Certified bond orders and charges of 1,4-dioxin in the Hubbard model

The molecule is C₄H₄O₂, with the SMILES C1=COC=CO1. Its six heavy atoms, numbered in that order, have one π orbital each, and the six bonds are 1–2–3–4–5–6 and 1–6. The Hamiltonian is H = −t Σ hᵢⱼ + Σ εᵢnᵢ + U Σ nᵢ↑nᵢ↓, where hᵢⱼ = Σσ (c†ᵢσ cⱼσ + h.c.) hops along a bond. Here t = 1 and U = 3, so energies are in units of t. The site energy εᵢ is −3.5 on oxygens 3 and 6, and 0 elsewhere.

Consider the lowest state of this finite lattice model with eight π electrons and total spin S = Sᶻ = 0, or the equal mixture if there are several. We bound its expectation values of nine local operators X, such as h₁₂, n₃, n₁↑n₁↓ and S₁·S₂. A bond's order is ⟨hᵢⱼ⟩/2.

Bounds are rounded outwards (lower ones down, upper ones up). Ratios and percentages come from the printed numbers.

The Hückel levels are −4.137, −3.908, −1, −0.363, 1 and 1.408, so eight free electrons close a shell below a gap of 1.363. Atom by atom, the frontier orbitals are (0.46, 0.46, −0.29, 0.46, 0.46, −0.29) at −0.363 and (0.50, −0.50, 0, 0.50, −0.50, 0) at 1. A numerical eigenvector of spin 0 over 225 determinants shows that the lowest singlet has ⟨H⟩ ≤ −10.9699, against −10.3893 for the best determinant found, a correlation energy of 0.5806. So that singlet's ⟨X⟩ lies between the least and greatest values over all moments that obey its ceiling on ⟨H⟩, make ⟨A†B⟩ a positive semidefinite matrix, and have ⟨A†Z⟩ = 0 for Z = Σnᵢ − 8 and the total Sᶻ and S⁺. They are also invariant under spin rotations and the four permutations of the atoms that preserve H. A and B run over 1, cᵢσ, nᵢ, nᵢ↑nᵢ↓, cᵢ↑cᵢ↓ and the spins Sᵢ and the families below, together with adjoints, spin-rotated images and i ↔ j.

level | added | moments | ⟨H⟩ ≥ | room under the ceiling | room/correlation energy | seconds for all X
1 | nᵢ↓cᵢ↑ on the 6 atoms | 56 | −11.1230 | 0.1531 | 26% | 1.8
2 | Sᶻᵢcⱼ↑ + S⁻ᵢcⱼ↓ on the 6 bonds; Sᶻᵢcₖ↑ + S⁻ᵢcₖ↓ on the 6 pairs i, k two bonds apart | 158 | −10.9853 | 0.0154 | 2.7% | 4.6
3 | c†c and cc on all 15 pairs (the D, Q and G conditions); nᵢcⱼ↑ on the 6 bonds; c†ⱼ↓cᵢ↑cᵢ↓ on the 6 bonds | 374 | −10.9712 | 0.0013 | 0.22% | 19
4 | stationarity conditions, ⟨[H, A†B]⟩ = 0, true of any eigenstate, for A and B of the form cᵢ↑ or nᵢ↓cᵢ↑ | 374 | −10.9711 | 0.0012 | 0.21% | 17

Each end of each interval on ⟨X⟩ has its own verified certificate.

X | free electrons | level 1 | level 2 | level 3 | level 4 | symmetry-averaged trial state
h₁₂ | 1.923 | [1.10, 1.73] | [1.424, 1.613] | [1.5047, 1.5574] | [1.5275, 1.5353] | 1.5328
h₁₆ | 0.376 | [0.34, 0.70] | [0.396, 0.495] | [0.4236, 0.4502] | [0.4342, 0.4392] | 0.4358
h₁₂ − h₁₆ | 1.547 | [0.46, 1.32] | [0.95, 1.20] | [1.0619, 1.1264] | [1.0885, 1.1010] | 1.0970
n₁ | 1.038 | [1.029, 1.127] | [1.042, 1.068] | [1.0489, 1.0560] | [1.0519, 1.0528] | 1.0522
n₃ | 1.923 | [1.746, 1.942] | [1.864, 1.916] | [1.8881, 1.9021] | [1.8945, 1.8961] | 1.8956
n₁↑n₁↓ | 0.270 | [0.094, 0.200] | [0.127, 0.163] | [0.1389, 0.1491] | [0.1437, 0.1444] | 0.1439
n₃↑n₃↓ | 0.925 | [0.747, 0.942] | [0.865, 0.917] | [0.8894, 0.9032] | [0.8958, 0.8973] | 0.8969
S₁·S₂ | −0.347 | [−0.65, 0.65] | [−0.562, −0.505] | [−0.5423, −0.5271] | [−0.5357, −0.5333] | −0.5351
S₁·S₆ | −0.013 | [−0.34, 0.34] | [−0.024, −0.004] | [−0.0137, −0.0092] | [−0.0130, −0.0097] | −0.0110

Level 1 proves that bond 1–2 has a higher order than 1–6, that the interaction lowers ⟨n₁↑n₁↓⟩ and that atom 1 has a negative π charge. Level 2 proves that the interaction lowers ⟨S₁·S₂⟩. Subtracting level 4's intervals of h₁₂ and h₁₆ would give [1.0883, 1.1011], 1.02 times as wide as bounding the difference itself.

A worse trial state raises the ceiling. At level 3 the interval for h₁₆ then grows like this:

ceiling raised by | room | interval | width/√room
0 | 0.0013 | [0.4236, 0.4502] | 0.74
0.001 | 0.0023 | [0.4188, 0.4548] | 0.75
0.004 | 0.0053 | [0.4090, 0.4643] | 0.76
0.02 | 0.0213 | [0.3800, 0.4914] | 0.76

From the first row to the third, the width goes as the room to the power 0.52, near the ½ expected if the least energy at fixed ⟨X⟩ is quadratic in ⟨X⟩.